Contact wells on a ring

A particle on a ring of length 6 has H = −d²/dx² − Σgᵢδ(x − xᵢ) (ħ²/2m = 1), with g = (3, 1, 3, 1) at the points 0, 1, 3, 4. Enclose the lowest energy E₀.

Bounds are rounded outwards (lower ones down, upper ones up). Gaps and percentages come from the rounded numbers as printed.

At fixed values v on the wells, the least ∫(ψ′² + κ²ψ²) is κv·Mv. A stretch of length L adds coth κL to M's diagonal at both ends and −1/sinh κL between them. So E₀ ≥ −κ² exactly when κM − diag g ≥ 0, and as no off-diagonal entry is positive it is enough that κ(Mv)ᵢ ≥ gᵢvᵢ for one positive v. Rational e^κ makes M rational.

κ = ln 7 gives (coth, 1/sinh) = (25/24, 7/24) for L = 1 and (1201/1200, 49/1200) for L = 2. With v = (1, 1, 1, 1),
  (171/100) ln 7 ≥ 3, as (Mv)₁ = 817/400 − 7/24 − 49/1200 = 171/100
  (171/100) ln 7 ≥ 1, as (Mv)₂ = −7/24 + 817/400 − 49/1200 = 171/100
  (171/100) ln 7 ≥ 3, as (Mv)₃ = −49/1200 + 817/400 − 7/24 = 171/100
  (171/100) ln 7 ≥ 1, as (Mv)₄ = −49/1200 − 7/24 + 817/400 = 171/100
so E₀ ≥ −ln²7 > −3.79.

κ = ln 5 gives (coth, 1/sinh) = (13/12, 5/12) for L = 1 and (313/312, 25/312) for L = 2. With v = (5, 2, 5, 2),
  (2945/312) ln 5 ≥ 15, as (Mv)₁ = 1085/104 − 5/6 − 25/156 = 2945/312
  (527/312) ln 5 ≥ 2, as (Mv)₂ = −25/12 + 217/52 − 125/312 = 527/312
  (2945/312) ln 5 ≥ 15, as (Mv)₃ = −25/156 + 1085/104 − 5/6 = 2945/312
  (527/312) ln 5 ≥ 2, as (Mv)₄ = −125/312 − 25/12 + 217/52 = 527/312
so E₀ ≥ −ln²5 > −2.60.

κ = ln(9/2) gives (coth, 1/sinh) = (85/77, 36/77) for L = 1 and (6577/6545, 648/6545) for L = 2. Then v = (2, 1, 2, 1) has Mv = (23896/6545, 6386/6545, 23896/6545, 6386/6545), and κv·Mv = (47792/6545 + 6386/6545 + 47792/6545 + 6386/6545) ln(9/2) < 12 + 1 + 12 + 1 = Σgv². So E₀ ≤ −ln²(9/2) < −2.26.

So −2.60 ≤ E₀ ≤ −2.26, a gap of 14% of |E₀|. Numerically (uncertified) E₀ ≈ −2.472. On the same scale the lower bounds −3.79 and −2.60 miss it by 53% and 5.2%, and the upper by 8.6%.